The size of the ground state of the Lennard-Jones (10,6) potential, from energies alone

In the continuum in three dimensions, H = −∇² + V(r) (ħ = 1, mass ½), with V(r) = 30(3/(2r¹⁰) − 5/(2r⁶)). Without its wavefunction, bound the ground state's kinetic energy ⟨T⟩, ⟨r²⟩, ⟨1/r⟩, the probability P of r < 1.2, and the polarizability α, defined by the second-order shift −½αF² under a potential Fz. Each gap is relative to the middle of its interval.

Bounds are rounded outwards (lower ones down, upper ones up), and the least transition energy Δ is rounded down. Gaps and other percentages come from the printed numbers.

Validated node counts give −8.12634 < E < −8.126339 for the ground state, and put the lowest p level above −6.750983. So every dipole transition costs at least Δ = 1.37535. The Thomas–Reiche–Kuhn sum Σ(Eₙ − E)|⟨n|z|0⟩|² = 1 then gives ⟨r²⟩ ≤ 3/Δ ≤ 2.1813 and ⟨T⟩ ≥ 3Δ/4 ≥ 1.0315 (Bertlmann–Martin).

For any f, the ground-state energy E(δ) of H + δf is concave in δ, with slope ⟨f⟩ at 0. So ⟨f⟩ lies between (E(δ) − E)/δ and (E − E(−δ))/δ, which need only lower bounds on E(±δ) and the upper bound on E. A numerical wavefunction was used to choose the size of δ, but any δ gives valid bounds.

For f = T, which changes the mass:
δ | E(δ) above | lower | E(−δ) above | upper | gap
0.1 | −7.4460 | 6.80 | −8.8779 | 7.52 | 10%
0.02 | −7.98494 | 7.06 | −8.27059 | 7.22 | 2.2%
0.004 | −8.097835 | 7.126 | −8.154959 | 7.155 | 0.41%

For f = r², H − δf is unbounded below, which gives no upper bound:
δ | E(δ) above | lower
0.5 | −7.31229 | 1.628
0.1 | −7.962151 | 1.6418
0.02 | −8.093442 | 1.64485

For f = 1/r:
δ | E(δ) above | lower | E(−δ) above | upper | gap
1 | −7.30715 | 0.8191 | −8.94806 | 0.8218 | 0.33%
0.2 | −7.962297 | 0.82021 | −8.290485 | 0.82073 | 0.063%
0.04 | −8.093524 | 0.82037 | −8.159161 | 0.82055 | 0.022%

For P, f is 1 inside r = 1.2 and 0 outside:
δ | E(δ) above | lower | E(−δ) above | upper | gap
2 | −7.2374 | 0.444 | −9.0865 | 0.481 | 8.0%
0.4 | −7.942756 | 0.4589 | −8.312771 | 0.4661 | 1.6%
0.08 | −8.089395 | 0.4618 | −8.163400 | 0.4633 | 0.32%

From ⟨T⟩ ≤ 7.155, Heisenberg's inequality gives ⟨r²⟩ ≥ 2.25/⟨T⟩ ≥ 0.31446, and its Coulomb version gives ⟨1/r⟩ ≤ √⟨T⟩ ≤ 2.6749. The first is exact for a Gaussian and the second for an exponential. At the uncertified true values, ⟨T⟩ ≈ 7.1405, ⟨r²⟩ ≈ 1.6457 and ⟨1/r⟩ ≈ 0.82047, these two inequalities miss by 81% and 226%, while the sum rule misses ⟨r²⟩ by 33% and ⟨T⟩ by 86%.

Altogether 1.64485 ≤ ⟨r²⟩ ≤ 2.1813. Since α = 2Σ|⟨n|z|0⟩|²/(Eₙ − E), Cauchy–Schwarz with the sum rule gives α ≥ ⟨r²⟩²/4.5 ≥ 0.60 (Kirkwood), and replacing each denominator by Δ gives α ≤ 2⟨r²⟩/(3Δ) ≤ 1.06.

The same steps for other parameters, each with its own small δ:
- V = 150(3/(2r¹⁰) − 5/(2r⁶)) has Δ = 1.7466 and 1.309 ≤ ⟨T⟩ ≤ 25.28, so 0.08900 ≤ ⟨r²⟩ ≤ 1.718, which miss the uncertified 1.1895 by 93% and 44%. Concavity gives ⟨r²⟩ ≥ 1.189, so 0.314 ≤ α ≤ 0.656.
- V = 1000(3/(2r¹⁰) − 5/(2r⁶)) has Δ = 1.9055 and 1.429 ≤ ⟨T⟩ ≤ 78.19, so 0.02877 ≤ ⟨r²⟩ ≤ 1.575, which miss the uncertified 1.0629 by 97% and 48%. Concavity gives ⟨r²⟩ ≥ 1.062, so 0.250 ≤ α ≤ 0.552.